A donor in a square quantum well in a strong magnetic field

A unit charge sits at the origin, and the electron is kept to 0 < z < 4 by hard walls, with no image forces. In effective atomic units the nonrelativistic electron has H = ½(p + A)² − 500 − 1/r, with A = 500(−y, x, 0), so B = 1000, and the lowest Landau level is at 0. In the 3D continuum, enclose E, the lowest level with L_z = −2.

Bounds, including those on constants and percentages, are rounded outwards (lower ones down, upper ones up), as are the least and greatest depths. Gaps and percentages come from the printed numbers.

Since 1/r ≤ 1/z, one-dimensional hydrogen gives E ≥ −1/2. Binding is measured from the empty well's lowest level, (1/32)π² ≈ 0.3084251.

The Landau level n costs 1000n. Let Vₙ(z) be the attraction's element between levels 0 and n. A unit charge at the origin has V₀ = √500·[(3 − 4ζ² + 4ζ⁴)g + 6ζ − 4ζ³]/8, with ζ = √500·|z| and g = √π exp(ζ²) erfc ζ. That peaks at (3/8)√(500π) ≤ 14.87, where (Vₙ/V₀)² = 1/12, 3/128 and 5/512 for n = 1, 2, 3, and falls as 1/|z| − 0.003/|z|³. On n ≥ 1, a computed matrix norm gives 1/r ≤ 0.53n√B, so the attraction and E use at most 0.53/√1000 + 0.30843/1000 ≤ 0.018 of those levels' cost. Completing the square on them puts E between the lowest levels of the 1D wells V₀ and
  W = V₀ + Y/0.982,  Y = Σ Vₙχₙ over all n ≥ 1.
Freezing z gives χₙ = Vₙ/(1000n), and Schur's test allows the smoothed χₙ = (1000n + ½p_z²)⁻¹Vₙ, taken on the whole line. The table's Y is summed from unrounded Vₙ.
z | axial attraction | V₀ | V₁ | V₂ | frozen Y | smoothed Y
0 | ∞ | 14.9 | 4.29 | 2.3 | 0.022 | 0.018
0.02 | 50.0 | 14.0 | 3.63 | 1.7 | 0.015 | 0.013
0.04 | 25.0 | 12.4 | 2.55 | 1.0 | 0.0071 | 0.0072
0.08 | 12.5 | 9.22 | 1.14 | 0.29 | 0.0013 | 0.0016
0.16 | 6.25 | 5.65 | 0.288 | 0.033 | 8.4e-5 | 9.8e-5
0.4 | 2.50 | 2.45 | 0.0252 | 6.2e-4 | 6.3e-7 | 6.6e-7
1.6 | 0.625 | 0.624 | 4.21e-4 | 6.9e-7 | 1.8e-10 | 1.8e-10

The nodes of u″ = −q²u, q² = 2(depth + ε), count the levels below ε. Take ε = −0.609 with the frozen W's greatest depth in each step, and ε = −0.36 with V₀'s least. Start from u(0) = 0, and carry q and u′/u unrounded.
z | greatest | q | final u′/u | least | q | final u′/u
0 to 0.14 | 14.9 | 5.35 | 5.76 | 6.28 | 3.44 | 6.58
0.14 to 0.22 | 6.3 | 3.37 | 3.28 | 4.29 | 2.80 | 3.87
0.22 to 0.3 | 4.31 | 2.72 | 2.11 | 3.22 | 2.39 | 2.59
0.3 to 0.38 | 3.24 | 2.29 | 1.44 | 2.57 | 2.10 | 1.85
0.38 to 0.48 | 2.59 | 1.99 | 0.906 | 2.05 | 1.84 | 1.27
0.48 to 0.58 | 2.07 | 1.71 | 0.560 | 1.7 | 1.64 | 0.886
0.58 to 0.7 | 1.72 | 1.49 | 0.272 | 1.41 | 1.45 | 0.570
0.7 to 0.82 | 1.43 | 1.28 | 0.0712 | 1.21 | 1.30 | 0.341
0.82 to 1 | 1.22 | 1.11 | −0.150 | 0.994 | 1.13 | 0.103
1 to 1.1 | 0.998 | 0.882 | −0.231 | 0.906 | 1.04 | −0.00643
1.1 to 1.3 | 0.91 | 0.776 | −0.370 | 0.766 | 0.901 | −0.171
1.3 to 1.6 | 0.77 | 0.567 | −0.526 | 0.623 | 0.725 | −0.349
1.6 to 1.9 | 0.626 | 0.184 | −0.637 | 0.524 | 0.573 | −0.502
1.9 to 2.4 | 0.527 | 0.405i | −0.812 | 0.416 | 0.335 | −0.748
2.4 to 4 | 0.418 | 0.618i | −57.8 | 0.249 | 0.471i | 38.1 (after a node)
With 0 and 1 nodes, −0.609 ≤ E ≤ −0.36.

With fine steps, and χ₁ to χ_N smoothed and used in the trial f(z)(|0⟩ + Σχₙ|n⟩):
N | lower | upper | gap/binding | seconds
0 | −0.463539 | −0.463455 | 0.011% | 0.1
1 | −0.463540 | −0.463457 | 0.011% | 0.1
Relative gaps use the electron's binding energy at the best upper bound, 0.7718821. The adiabatic approximation, which keeps V₀ alone, has its level between −0.463536 and −0.463455. So the fine steps account for a gap of at most 0.011%, and that approximation misses at most 0.011% of the binding. The binding energy is overstated 1.05 times by 1/r ≤ 1/z.

The adiabatic state has ⟨V₀⟩ ≈ 1.01, ⟨z⟩ ≈ 1.4 and √⟨z²⟩ ≈ 1.54 (uncertified), and rms distance from the axis √(6/1000) ≈ 0.0775.

Varying the lower wall's z at fixed width:
lower wall's z | lower | upper
0 | −0.463540 | −0.463457
−0.5 | −4.05428 | −4.05389
−1 | −4.75860 | −4.75822
−1.5 | −4.80254 | −4.80216
−2 | −4.80498 | −4.80461